Grand potential of free fermions on the triakis triangular lattice at T = 1

The infinite triakis triangular lattice has sites A, B and C in each cell (r₁,r₂). The bonds are A–B, A–B(−1,0), A–B(0,−1), B–B(1,0), B–B(0,1), B–B(1,−1), B–C, B–C(−1,0), B–C(0,−1) and their translates, where a bare letter means cell 0. Spinless fermions hop with the one-particle matrix h, whose elements are −1 on every bond, with site energies 0 on A, C and 2 on B measured from the chemical potential. With Boltzmann's constant 1, bound W = 1/3 − T ln 2 − Ω, where Ω is the grand potential per site.

Bounds are rounded outwards (lower ones down, upper ones up), and the gaps between them come from the printed numbers.

Over h's eigenvalues ε, Ω = ⟨ε⟩/2 − T⟨ln 2cosh(ε/2T)⟩. So W is the mean of g(x) = ln cosh((1/2)√x) over the spectrum of x = h². As a sum of T ln(1 + x/ν²) over Matsubara frequencies ν, g has derivatives of alternating sign. The absolute entries of h map the site weights (1, 3, 1) to (9, 30, 9), at most 10 times as much, so x ≤ 100.

Summing the squares in a row of hᵏ gives the diagonal of h²ᵏ.
At A and C, h²: 3×1² = 3; h⁴: 3² + 6×2² + 15×1² = 48; h⁶: 3×16² + 24×3² + 18×2² + 18×1² = 1074; h⁸: 3×56² + 48² + 3×34² + 6×33² + 6×22² + 6×21² + 6×9² + 21×8² + 6×7² + 12×6² + 12×4² + 18×3² + 3×2² + 18×1² = 30204.
At B, h²: 2² + 12×1² = 16; h⁴: 16² + 12×2² + 18×1² = 322; h⁶: 32² + 6×27² + 6×16² + 6×4² + 36×3² + 18×2² + 18×1² = 7444; h⁸: 322² + 6×80² + 6×56² + 6×44² + 12×33² + 6×22² + 6×18² + 18×10² + 12×9² + 18×8² + 12×6² + 24×4² + 12×3² + 18×1² = 195298.

For k = 0, 1, …, the moments mₖ = ⟨xᵏ⟩ begin 1, 22/3, 418/3, 9592/3, 255706/3, 7725532/3, 257522464/3, 9222040528/3. The means of (100 − x)xᵏ begin 278/3, 594, 10736, 234498, 5948356, 171676912.

A Gauss, Radau or Lobatto rule replaces the spectrum by a few weighted nodes with the same moments up to order K, fixing none, one or both ends of x's range as nodes. The others are the roots of a polynomial that is orthogonal under the weight which vanishes at those ends. The rule integrates a Hermite interpolant of g, whose remainder has one sign, so rules with a node at 0 give lower bounds and the others upper bounds.
K = 1: Lobatto gives (139/150) g(0) + (11/150) g(100), so W ≥ 0.315.
   Gauss gives g(22/3), so W ≤ 0.726.
K = 2: Radau gives (35/57) g(0) + (22/57) g(19), so W ≥ 0.578.
   Radau gives 0.990135 g(891/139) + 0.00986497 g(100) ≈ 0.6429 + 0.0425, so W ≤ 0.686.
K = 3: Lobatto gives 0.5980 g(0) + 0.40115 g(488/27) + (11/13272) g(100) ≈ 0 + 0.5803 + 0.0036, so W ≥ 0.583.
   Gauss, from the roots of 7x² − 178x + 330, gives 0.7514 g((89 − √5611)/7) + 0.2486 g((89 + √5611)/7) ≈ 0.1751 + 0.4311, so W ≤ 0.607.
K = 4: Radau, from the roots of 25x² − 1113x + 10247, gives 0.5434 g(0) + 0.381227 g(13.0065) + 0.075361 g(31.514) ≈ 0 + 0.43340 + 0.15957, so W ≥ 0.5929.
   Radau, from the roots of 43775x² − 1046793x + 1638417, gives 0.7257136 g(1.683730) + 0.2741034 g(22.22930) + 0.0001830 g(100) ≈ 0.1430903 + 0.4586223 + 0.0007882, so W ≤ 0.6026.
K = 5: Lobatto, from the roots of 546139x² − 23085294x + 201641773, gives 0.5374 g(0) + 0.37022 g(12.333) + 0.092357 g(29.937) + 2.487×10⁻⁵ g(100) ≈ 0 + 0.4043 + 0.1890 + 0.0001, so W ≥ 0.5934.
   Gauss, from the roots of 183755x³ − 9773680x² + 115822859x − 75094206, gives 0.6240 g(0.6878) + 0.3403 g(16.51) + 0.03573 g(35.99) ≈ 0.0522 + 0.4613 + 0.0825, so W ≤ 0.5960.

Gaps are relative to the last row's midpoint, W ≈ 0.595, and some odd K are skipped.
K | W ≥ | W ≤ | gap/W
6 | 0.5946 | 0.5957 | 0.18%
7 | 0.59469 | 0.59496 | 0.045%
8 | 0.59482 | 0.59493 | 0.018%
10 | 0.594854 | 0.594869 | 0.0025%
12 | 0.5948577 | 0.5948598 | 0.00035%
14 | 0.59485826 | 0.59485855 | 4.9×10⁻⁵%
These rules and 20 exact moments took 0.2 s. The high-temperature series begins 11/12 − 209/288 + 1199/1080 − 2173501/967680 ≈ −0.9449, with growing terms from the second on. Over a range of T, K = 8 gives:
T | W ≥ | W ≤
4 | 0.218792 | 0.218793
2 | 0.391192 | 0.391193
1 | 0.59482 | 0.59493
1/2 | 0.7507 | 0.7544
1/4 | 0.838 | 0.860

Now reverse the hopping's sign on the A–B(−1,0) bonds.
At A, h²: 3×1² = 3; h⁴: 4² + 3² + 4×2² + 15×1² = 56; h⁶: 20² + 2×18² + 8² + 6² + 6×5² + 4×3² + 9×2² + 32×1² = 1402.
At B, h²: 2² + 12×1² = 16; h⁴: 16² + 4² + 16×2² + 18×1² = 354; h⁶: 48² + 4×31² + 20² + 2×19² + 2×18² + 2×14² + 12² + 3×6² + 2×5² + 2×4² + 22×3² + 11×2² + 30×1² = 8916.
At C, h²: 3×1² = 3; h⁴: 3² + 4×2² + 15×1² = 40; h⁶: 2×14² + 12² + 16×3² + 14×2² + 26×1² = 762.
The moments become 1, 22/3, 150, 11080/3, 99102, 8392652/3, …, first differing at m₂. With the same K for both models, it takes K = 5 to prove that this raises Ω, by W ≤ 0.5877 against the old bound, W ≥ 0.5934.